The magnetization curve of the spin-1 Heisenberg trimerized chain with single-ion anisotropy

Each cell n ∈ ℤ has spins aₙ, bₙ and cₙ of length 1 (ħ = 1), and

H = H₀ − h Sᶻ_total, with H₀ = Σₙ [aₙ·bₙ + bₙ·cₙ + 0.5 cₙ·aₙ₊₁ − 0.5 [(aᶻₙ)² + (bᶻₙ)² + (cᶻₙ)²]].

Bound M, the ground state's Sᶻ per cell, for h ≥ 0.

Bounds on energies, M and h are rounded outwards (lower ones down, upper ones up). Widths come from the printed bounds.

Let e(h) be the ground-state energy per cell. At h = 2, the translates of

K = 0.5 a₁·b₁ + 0.5 a₂·b₂ + b₁·c₁ + 0.5 c₁·a₂ − 0.25 (aᶻ₁)² − 0.25 (aᶻ₂)² − 0.25 (bᶻ₁)² − 0.25 (bᶻ₂)² − 0.5 (cᶻ₁)² − 0.5 aᶻ₁ − 1.5 aᶻ₂ − 1.5 bᶻ₁ − 0.5 bᶻ₂ − 2 cᶻ₁

add up to H. The lowest sectors of K begin at −6.000 for total Sᶻ = 1 (45 states), −5.951 for 2 (30), −5.919 for 3 (15) and −5.692 for 4 (5). So e(2) ≥ −6.000.

Below, L ≤ e comes in the same way from clusters of up to six spins, with the best added operator that cancels between translates. These are separate certificates, which are not printed, and L(2) = −5.943 improves on the bound from K. A matrix-product state with ⟨H₀⟩ ≤ ε and magnetization m (both rounded safely) gives e ≤ U = ε − hm, rounded up. Reversing all spins shows that M ≥ 0 for h > 0. A ground state at h is a trial state at h′, so (h′ − h)M ≤ U(h) − L(h′), and the best h′ on each side gives the last column. A cluster certificate proves M = 3 for h > 2.915.

h | ε | m | U | L | proved M
0 | −4.6971 | 0 | −4.6971 | −4.745 | within ±0.078
0.25 | −4.6971 | 0 | −4.6971 | −4.745 | 0 to 0.12
0.5 | −4.6971 | 0 | −4.6971 | −4.746 | 0 to 0.24
0.75 | −4.4388 | 0.3661 | −4.7133 | −4.755 | 0 to 0.92
1 | −3.9253 | 1 | −4.9253 | −4.943 | 0.68 to 1.02
1.25 | −3.9253 | 1 | −5.1753 | −5.193 | 0.929 to 1.024
1.5 | −3.9253 | 1 | −5.4253 | −5.443 | 0.964 to 1.036
1.75 | −3.9253 | 1 | −5.6753 | −5.693 | 0.976 to 1.071
2 | −3.786 | 1.0698 | −5.9256 | −5.943 | 0.98 to 1.51
2.25 | −2.55 | 1.6546 | −6.2728 | −6.301 | 1.31 to 2.01
2.5 | −1.7458 | 2 | −6.7458 | −6.774 | 1.77 to 2.35
2.75 | −0.4942 | 2.4767 | −7.3051 | −7.333 | 2.12 to 2.78
3 | 1 | 3 | −8 | −8 | 3

The trial states stay at m ≈ 0 from h = 0 to 0.5, but with U − L up to 0.0489 there, M is held only loosely. The trial state at h = 0 has, averaged over n, ⟨aₙ·bₙ⟩ = −1.418, ⟨bₙ·cₙ⟩ = −1.418, ⟨cₙ·aₙ₊₁⟩ = −1.152, ⟨(aᶻₙ)²⟩ = 0.869, ⟨(bᶻₙ)²⟩ = 0.831 and ⟨(cᶻₙ)²⟩ = 0.869.

The trial energy −3.9253 − h exceeds L(1) by at most 0.0177 and L(2) by at most 0.0177, so 1 − 0.0177/(h − 1) ≤ M ≤ 1 + 0.0177/(2 − h) in between. For 1.1875 ≤ h ≤ 1.5625, this keeps M within 0.90 to 1.05, where 1 is 1/3 of saturation. The trial state at h = 1 has, averaged over n, ⟨aᶻₙ⟩ = 0.736, ⟨bᶻₙ⟩ = −0.473, ⟨cᶻₙ⟩ = 0.736, ⟨aₙ·bₙ⟩ = −1.462, ⟨bₙ·cₙ⟩ = −1.462, ⟨cₙ·aₙ₊₁⟩ = 0.349, ⟨(aᶻₙ)²⟩ = 0.806, ⟨(bᶻₙ)²⟩ = 0.738 and ⟨(cᶻₙ)²⟩ = 0.806.

At h = 1.5, the rows 1 and 2 give (−4.943 + 5.4253)/0.5 ≤ M ≤ (−5.4253 + 5.943)/0.5. That interval depends on the cluster (a run of sites in the order a₁, b₁, c₁, a₂, …) as follows. The row a₁…b₂ beats the −6.000 of K on the same cluster, because K has only simple weights and no other added operator.

best of up to three clusters of each length, by the sum of both L | L(1) | L(2) | M(1.5) | width, as a part of saturation | time
a₁…a₂ | −4.986 | −6.064 | 0.87 to 1.28 | 14% | 0.2 s
a₁…b₂ | −4.979 | −5.949 | 0.89 to 1.05 | 5.3% | 0.6 s
first table (up to 6 spins) | −4.943 | −5.943 | 0.964 to 1.036 | 2.4% | 3 s

The rounded table can't prove an exactly flat plateau, but it limits how wide one can be. A state of magnetization M has ⟨H₀⟩ ≥ L + hM for every row of the first table. To be a ground state it must lie at or below every trial energy, which is possible only between the fields listed here for chosen values of M.

M | ⟨H₀⟩ ≥ | lowest h | highest h
0 | −4.745 | 0 | (−3.9253 + 4.745)/1 ≤ 0.82
1 | −3.943 | (−3.943 + 4.4388)/(1 − 0.3661) ≥ 0.78 | (−2.55 + 3.943)/(1.6546 − 1) ≤ 2.13
2 | −1.774 | (−1.774 + 2.55)/(2 − 1.6546) ≥ 2.24 | (−0.4942 + 1.774)/(2.4767 − 2) ≤ 2.69